Choosing N-representability conditions beyond P, Q and G: the valence electrons of CCl⁺ at 2.40 Å

CCl⁺, with its nuclei 2.40 Å apart along z. We keep 10 electrons in 8 localized RHF/cc-pVDZ orbitals, and freeze the other 12. Filled in the mean field: 1 = s(Cl), 2 = s(C), 3 = px(Cl), 4 = py(Cl), 5 = σ(C–Cl). Empty: 6 = σ*(C–Cl), 7 = px(C), 8 = py(C).

H = Σ h_pq E_pq + ½ Σ (pq|rs)(E_pq E_rs − δ_qr E_ps), where E_pq = a_p†a_q + b_p†b_q, and a and b annihilate up and down electrons. Our bounds are for this finite model, defined by these rounded integrals, with h_pq = h_qp, (pq|rs) = (qp|rs) = (rs|pq) and all others zero. Repulsion integrals under 8 were replaced by their mean field. All energies are in millihartree.
h11 = −4886, h22 = −3724, h33 = −4219, h44 = −4219, h55 = −4061, h66 = −3985, h77 = −3459, h88 = −3459, h12 = −16, h15 = −199, h16 = 136, h25 = −241, h26 = −212, h37 = 88, h48 = 88, h56 = 334
(11|11) = 596, (11|22) = 196, (11|33) = 536, (11|44) = 536, (11|55) = 353, (11|66) = 420, (11|77) = 210, (11|88) = 210, (22|22) = 630, (22|33) = 202, (22|44) = 202, (22|55) = 423, (22|66) = 373, (22|77) = 583, (22|88) = 583, (33|33) = 533, (33|44) = 474, (33|55) = 338, (33|66) = 385, (33|77) = 218, (33|88) = 215, (44|44) = 533, (44|55) = 338, (44|66) = 385, (44|77) = 215, (44|88) = 218, (55|55) = 468, (55|66) = 427, (55|77) = 421, (55|88) = 421, (66|66) = 434, (66|77) = 368, (66|88) = 368, (77|77) = 603, (77|88) = 542, (88|88) = 603
(13|13) = 116, (14|14) = 116, (15|15) = 40, (16|16) = 72, (25|25) = 55, (26|26) = 48, (27|27) = 117, (28|28) = 117, (34|34) = 29, (35|35) = 14, (36|36) = 19, (37|37) = 10, (45|45) = 14, (46|46) = 19, (48|48) = 10, (56|56) = 156, (57|57) = 20, (58|58) = 20, (67|67) = 16, (68|68) = 16, (78|78) = 31
(11|16) = 16, (11|25) = 17, (11|26) = 30, (11|37) = −42, (11|48) = −42, (11|56) = −146, (22|15) = 11, (22|16) = −37, (22|25) = −26, (22|26) = −32, (22|37) = 39, (22|48) = 39, (22|56) = 173, (33|15) = 8, (33|25) = 18, (33|26) = 28, (33|37) = −40, (33|48) = −33, (33|56) = −118, (44|15) = 8, (44|25) = 18, (44|26) = 28, (44|37) = −33, (44|48) = −40, (44|56) = −118, (55|15) = 32, (55|16) = −47, (55|25) = 43, (55|26) = 35, (55|37) = 10, (55|48) = 10, (55|56) = 50, (66|15) = 14, (66|16) = −21, (66|25) = 24, (66|26) = 26, (77|15) = 13, (77|16) = −37, (77|25) = 9, (77|37) = 41, (77|48) = 35, (77|56) = 155, (88|15) = 13, (88|16) = −37, (88|25) = 9, (88|37) = 35, (88|48) = 41, (88|56) = 155
(13|17) = −16, (13|36) = −8, (14|18) = −16, (14|46) = −8, (15|16) = −52, (16|56) = −12, (23|27) = 11, (24|28) = 11, (25|26) = 50, (27|57) = 13, (27|67) = 12, (28|58) = 13, (28|68) = 12, (35|36) = −15, (37|48) = 8, (37|56) = 32, (45|46) = −15, (48|56) = 32, (57|67) = 17, (58|68) = 17

How cheaply can we bound the energy E of the lowest singlet to within 3? The variational 2-RDM (two-electron reduced density matrix) lower bound, or bootstrap, is a semidefinite program. Its unknowns are the one- and two-body moments (expectation values), and it minimizes ⟨H⟩ under conditions that the true state meets. The moments that it finds, the minimizer, need not be those of any state. They can be taken real, and averaged over spin rotations and the changes of orbitals' signs that leave H unchanged. We start with the sum rules ⟨N⟩ = 10, ⟨E_pq N⟩ = 10⟨E_pq⟩ and ⟨S²⟩ = 0, and with ⟨O†O⟩ ≥ 0 for every O that removes two electrons (the P condition), adds two (Q) or moves one (G). At each step we try further conditions, going on to larger ones, up to a limit, if none gains much. We shortlist them by their results, and from that list keep the cheapest that meets the target, or else the cheapest that gains at least half as much as the best.

For orbital 1, say, α1 = a1†a1, β1 = b1†b1, α1′ = 1 − α1, n1 = E11, m1 = 2 − n1, S1 is its spin, and z1, s1 and d1 project on zero, single and double occupation. A configuration lists the number of electrons in each orbital. The upper bound comes from a trial state, here the lowest singlet eigenvector, at −25966.15. Its main configurations, with their weights rounded down, are 22222000 41.7%, 22122010 12.2%, 22212001 12.2%, 22121110 10.0%, 22211101 10.0%, 22221100 2.5%. Numbers are computed in floating point unless they are called proved. Proved bounds are rounded outwards. Unproved energies and gains can be off by 1 in their last digit, as we round them so that they add up. Working uses the printed numbers, an expectation value given without working uses the unrounded moments, and a 0 may be a small number rounded.

Step 1. P, Q and G give −25990.46, which leaves a gap of 24.31. We show a few of the moments, rounded, in units of 10⁻³. We mostly pick ones that differ a lot from the trial state's, or that a test below depends on.
moment | meaning | trial state | minimizer
m2m5 | holes in s(C) times holes in σ(C–Cl) | 20 | 101
m2n6 | holes in s(C) times electrons in σ*(C–Cl) | 77 | 198
m2n7 | holes in s(C) times electrons in px(C) | 89 | 168
m2n8 | holes in s(C) times electrons in py(C) | 89 | 168
m5n6 | holes in σ(C–Cl) times electrons in σ*(C–Cl) | 365 | 445
E65 | an electron from σ(C–Cl) to σ*(C–Cl) | −521 | −492
E65² | a pair from σ(C–Cl) to σ*(C–Cl) | −68 | −180
Against the trial state, the minimizer changes the terms of H that move no electrons by +31.5. Among the others, it saves most on moving a pair from σ(C–Cl) to σ*(C–Cl) (−17.5), then an electron from σ(C–Cl) to σ*(C–Cl) (−11.8), then an electron from s(C) to σ*(C–Cl) (−5.4).
With K = n6 + n7 + n8 electrons excited, ⟨K(K − 1)⟩/⟨K⟩ would be 1 for double excitations alone. It is 0.86 in the trial state and 1.23 in the minimizer, whose excitations come in larger bunches.

Erdahl's T1 condition is ⟨O†O + OO†⟩ ≥ 0 for any sum O of products of three annihilators. The three-body terms cancel. T2 is like T1, but for products of a creator followed by two annihilators. The negative eigenvalues of the whole T1 matrix, over spin orbitals, add up to −588 in those units, with most weight on products of the orbitals 278 (13%), 256 (11%), 267 (5%) and 268 (5%). Those of T2 add up to −3307, led by 2†27 (2%), 2†28 (2%), 2†23 (2%) and 2†24 (2%).

To find the numbered tests, we scan thousands of simple inequalities at the minimizer, and pick a few that it breaks, favouring short ones with a large estimated gain.

(1) An odd number of electrons in s(C), σ(C–Cl) and σ*(C–Cl) leaves a net spin. With Y = 2 m1 + m2 + m5 − n6 − 1 and T = S2 + S5 + S6, Y + 2Tz is odd, so its square is at least 1, and averaging over rotations gives 3Y² + 4T² ≥ 3.
⟨Y²⟩ = ⟨1 − m2 − m5 + 3 n6 + 8 z1 + 2 z2 + 2 z5 + 2 d6 + 4 m1m2 + 4 m1m5 − 4 m1n6 + 2 m2m5 − 2 m2n6 − 2 m5n6⟩ = 1000 − 150 − 347 + 3(397) + 8(1) + 2(53) + 2(42) + 2(60) + 4(2) + 4(2) − 4(7) + 2(101) − 2(198) − 2(445) = 916
⟨T²⟩ = ⟨¾ s2 + ¾ s5 + ¾ s6 + 2 S2·S5 + 2 S2·S6 + 2 S5·S6⟩ = ¾(44) + ¾(264) + ¾(277) + 2(−2) + 2(−25) + 2(−182) = 20.75
⟨3Y² + 4T² − 3⟩ = 3(916) + 4(20.75) − 3000 = −169, which is impossible. The trial state gives 37. Mixing in 169/206 ≈ 82% of the trial state would repair it, so alone it can close at most that much of the gap.

(2) This tests the amplitude for moving an electron from s(C) to σ(C–Cl) with the T1 operators u = b2a7a8, v = a2a7b8 and w = b5a7a8, writing (u,v) for ⟨u†v + vu†⟩.
(u,u) = ⟨β2α7α8 + β2′α7′α8′⟩ = ⟨½ m2 − ¼ m2n7 − ¼ m2n8 + ¼ n7n8 − ⅓ S2·S7 − ⅓ S2·S8 + ⅓ S7·S8⟩ = ½(150) − ¼(168) − ¼(168) + ¼(70) − ⅓(14) − ⅓(14) + ⅓(−19) ≈ −7.2, which is already impossible
(v,v) = ⟨α2α7β8 + α2′α7′β8′⟩ = ⟨½ m2 − ¼ m2n7 − ¼ m2n8 + ¼ n7n8 + ⅓ S2·S7 − ⅓ S2·S8 − ⅓ S7·S8⟩ = ½(150) − ¼(168) − ¼(168) + ¼(70) + ⅓(14) − ⅓(14) − ⅓(−19) ≈ 14.8
(w,w) = ⟨β5α7α8 + β5′α7′α8′⟩ = ⟨½ m5 − ¼ m5n7 − ¼ m5n8 + ¼ n7n8 − ⅓ S5·S7 − ⅓ S5·S8 + ⅓ S7·S8⟩ = ½(347) − ¼(180) − ¼(180) + ¼(70) − ⅓(18) − ⅓(18) + ⅓(−19) ≈ 83
(u,v) = ⟨−a2†b8†b2a8⟩ = ⟨⅔ S2·S8⟩ = ⅔(14) ≈ 9.3
(u,w) = ⟨−b5†b2 + b5†b2α7 + b5†b2α8⟩ = ⟨−½ E52 + ⅓ E52n7 + ⅓ E52n8 + ⅙ E72E57 + ⅙ E82E58⟩ = −½(103) + ⅓(45) + ⅓(45) + ⅙(−17) + ⅙(−17) ≈ −27.2
(v,w) = ⟨−a8†b5†b8a2⟩ = ⟨−⅙ E52n8 − ⅓ E82E58⟩ = −⅙(45) − ⅓(−17) ≈ −1.8
For O = 4u − v + w, (O,O) = 16(−7.2) + 14.8 + 83 − 8(9.3) + 8(−27.2) − 2(−1.8) ≈ −306, which is impossible. The trial state gives 121.

Braces limit O to some orbitals. Three sets in braces give the orbitals for each of O's three factors. Doublet or quartet limits O to that spin. We can ask that a few orbitals have a positive reduced density matrix, with only the electron numbers and spins that the other orbitals can complete. Its higher moments are new unknowns, shared with any other condition on those orbitals.
A condition's cost is its number of Lagrange multipliers: one for an equation or inequality, and r(r + 1)/2 for each spin block with r rows, which makes 6304 for P, Q and G. Its least eigenvalue is that of its matrix at the current minimizer, in the moments' units, with a row for each distinct product of operators. Its gain is the rise in the bound when we add it and solve again. A density matrix has a row for each allowed state. Higher moments are chosen to make the least eigenvalue as large as possible, even where kept conditions share them.
To search for good orbitals for a type of condition, we estimate the gains of many choices, solve with up to three of the most promising, and list the best. Other candidates may just take the orbitals of a numbered test. In all we solve with 13 conditions, and list 9.
condition | cost | least eigenvalue | gain
(1) alone | 1 | – | 0.20
T1 on {7}{8}{2,5} | 13 | −23 | 0.89
density matrix of {2,5,6} | 105 | −1.2 | 2.78
T1 on {2,5,7,8} | 220 | −23 | 0.89
quartet T2 on {2,5}†{2,4,5,6,7}{3,4,5,6,7} | 465 | −12 | 4.40
T1 on {2,5,6,7,8} | 875 | −25 | 2.79
density matrix of {1,2,5,6} | 902 | −0.38 | 3.04
T1 on {2,7}{2,6,7}{3,4,5,6,7,8} | 911 | −28 | 2.18
T2 on {2,6}†{2,6}{2,3,4,7,8} | 912 | −24 | 3.98
We keep the density matrix of {2,5,6}, and the gap falls to 21.53.

Step 2.
moment | meaning | trial state | minimizer
z2 | s(C) empty | 35 | 50
m2n6 | holes in s(C) times electrons in σ*(C–Cl) | 77 | 180
m2n7 | holes in s(C) times electrons in px(C) | 89 | 165
S2·S7 | spin correlation of s(C) and px(C) | 1 | 17
E65² | a pair from σ(C–Cl) to σ*(C–Cl) | −68 | −169
⟨K(K − 1)⟩/⟨K⟩ is 1.21, against 0.86 in the trial state.

The negative eigenvalues of T1 add up to −377, led by 278 (17%), 267 (9%), 268 (9%) and 256 (5%). Those of T2 add up to −2680, led by 2†27 (3%), 2†28 (3%), 2†23 (3%) and 2†24 (3%).

(3) The spin of px(C) can couple to s(C) only while that holds one electron, and S2·S7 is −¾ in a singlet and ¼ in a triplet. So S2·S7 ≤ ¼ s2.
⟨¼ s2 − S2·S7⟩ = ¼(43) − 17 = −6.25, which is impossible. The trial state gives 7.7. So alone it can close at most 6.25/13.95 ≈ 45% of the gap.

(4) This tests the spins and occupations of s(C), px(C) and py(C) with the T1 operators u = b2a7a8, v = a2a7b8 and w = a2b7a8.
(u,u) = ⟨β2α7α8 + β2′α7′α8′⟩ = ⟨½ m2 − ¼ m2n7 − ¼ m2n8 + ¼ n7n8 − ⅓ S2·S7 − ⅓ S2·S8 + ⅓ S7·S8⟩ = −5, which is already impossible
(v,v) = ⟨α2α7β8 + α2′α7′β8′⟩ = ⟨½ m2 − ¼ m2n7 − ¼ m2n8 + ¼ n7n8 + ⅓ S2·S7 − ⅓ S2·S8 − ⅓ S7·S8⟩ = 7
(w,w) = ⟨α2β7α8 + α2′β7′α8′⟩ = ⟨½ m2 − ¼ m2n7 − ¼ m2n8 + ¼ n7n8 − ⅓ S2·S7 + ⅓ S2·S8 − ⅓ S7·S8⟩ = 7
(u,v) = ⟨−a2†b8†b2a8⟩ = ⟨⅔ S2·S8⟩ = 11
(u,w) = ⟨−a2†b7†b2a7⟩ = ⟨⅔ S2·S7⟩ = 11
(v,w) = ⟨−a7†b8†b7a8⟩ = ⟨⅔ S7·S8⟩ = 0
For O = 2u − v − w, (O,O) = 4(−5) + 7 + 7 − 4(11) − 4(11) + 2(0) = −94, which is impossible. The trial state gives 80.

(5) The spin of s(C) can't pair fully with px(Cl), py(Cl) and σ*(C–Cl) at once. They have spin j ≤ 3/2, and its product with a spin ½ is at least −(j + 1)/2. So S2·(S3 + S4 + S6) ≥ −(5/4) s2.
⟨(5/4) s2 + S2·S3 + S2·S4 + S2·S6⟩ = (5/4)(43) + (−17) + (−17) + (−29) = −9.25, which is impossible. The trial state gives 18.2. So alone it can close at most 9.25/27.45 ≈ 34% of the gap.

T2′ extends T2 by letting each of its two squares add its own single annihilators, on any of the same orbitals, to O.
We solve with 20 conditions, and list 12. From a long list like this one we also drop some at random, but never the best of all.
condition | cost | least eigenvalue | gain
(5) alone | 1 | – | 0.20
(3) alone | 1 | – | 0.13
density matrix of {2,7} | 15 | −3.1 | 0.13
density matrix of {2,7,8} | 105 | −0.99 | 0.64
(4) for every choice of orbitals | 168 | – | 0.63
T2 on {2,5,6}†{2}{3,7,8} | 216 | −17 | 1.94
T2 on {2,6,7} | 423 | −18 | 0.71
T2′ on {2,6,7} | 606 | −19 | 0.72
T1 on {2,4,5,7,8} | 875 | −22 | 1.66
T1 on {2,7,8}{3,4,7}{2,6,7,8} | 981 | −25 | 2.06
T2 on {2,5,6}†{2,5}{2,3,4,7,8} | 2031 | −21 | 5.13
T2′ on {2,5,6}†{2,5}{3,4,7,8} | 2253 | −22 | 5.17
We keep T2 on {2,5,6}†{2,5}{2,3,4,7,8}, and the gap falls to 16.40.

Step 3.
moment | meaning | trial state | minimizer
m5 | holes in σ(C–Cl) | 300 | 336
n6 | electrons in σ*(C–Cl) | 352 | 404
m2n6 | holes in s(C) times electrons in σ*(C–Cl) | 77 | 148
E65² | a pair from σ(C–Cl) to σ*(C–Cl) | −68 | −169
E73E65 | electrons from px(Cl) to px(C) and from σ(C–Cl) to σ*(C–Cl) | −437 | −490
⟨K(K − 1)⟩/⟨K⟩ is 1.07, against 0.86 in the trial state.

The negative eigenvalues of T1 add up to −281, led by 278 (11%), 256 (9%), 377 (7%) and 488 (7%). Those of T2 add up to −1726, led by 2†37 (3%), 2†48 (3%), 3†28 (2%) and 4†27 (2%).

The Brillouin conditions are ⟨[H, E_pq]⟩ = 0, which holds in any eigenstate.
We solve with 23 conditions, and list 12.
condition | cost | least eigenvalue | gain
Brillouin conditions | 28 | – | 0.06
density matrix of {2,3,7} | 105 | −0.85 | 0.09
T1 on {2,3,4,7,8} | 875 | −7.4 | 0.17
T2′ on {2,5,6}†{2,5}{3,4,7,8} | 2253 | −0.40 | 0.04
T1 on {2,3,4,5,7,8} | 2695 | −14 | 0.47
T2 on {2,3,4,7,8}†{2,7,8}{3,4,7,8} | 6085 | −13 | 0.42
T1 on {2,3,4,5,6,7,8} | 6958 | −21 | 1.17
quartet T2 on {2,3,4,5,6,7,8} | 10878 | −14 | 1.90
all of T1 | 15792 | −21 | 1.37
quartet T2 | 25200 | −14 | 2.14
T2′ on {2,3,4,6,7,8}†{2,6,7,8}{2,3,4,5,7,8} | 36762 | −34 | 3.60
T2 on {2,3,4,5,6,7,8} | 69874 | −28 | 6.92
The last addition has cut the gain of T2′ on {2,5,6}†{2,5}{3,4,7,8} from 5.17 to 0.04. We keep T2′ on {2,3,4,6,7,8}†{2,6,7,8}{2,3,4,5,7,8}, and the gap falls to 12.80.

In one more step we solve with 3 conditions, but the one that we would keep narrows the gap by only 5%. We stop without it.

These three additions cost 38898, and fall short of the target. Leaving out each addition in turn would lose 0.35, 0.00 and 3.60. For comparison, P, Q and G would leave 18.17 with all of T1 at a cost of 15792, or 7.19 with all of T2′ at a cost of 164856.

For the conditions that we kept, the Lagrange multipliers write H as a constant plus terms with nonnegative expectation values (a sum-of-squares certificate, too long to print). Rounding them and the trial state, checking in exact arithmetic and rounding the result outwards proves −25978.96 ≤ E ≤ −25966.15.
Evaluating the certificate in the trial state shows where the remaining gap is, rounded so as to add up: 0.11 in P, 1.43 in Q, 9.18 in G, 0.35 in the density matrix of {2,5,6} and 1.73 in T2′ on {2,3,4,6,7,8}†{2,6,7,8}{2,3,4,5,7,8}. The other condition has under 0.01.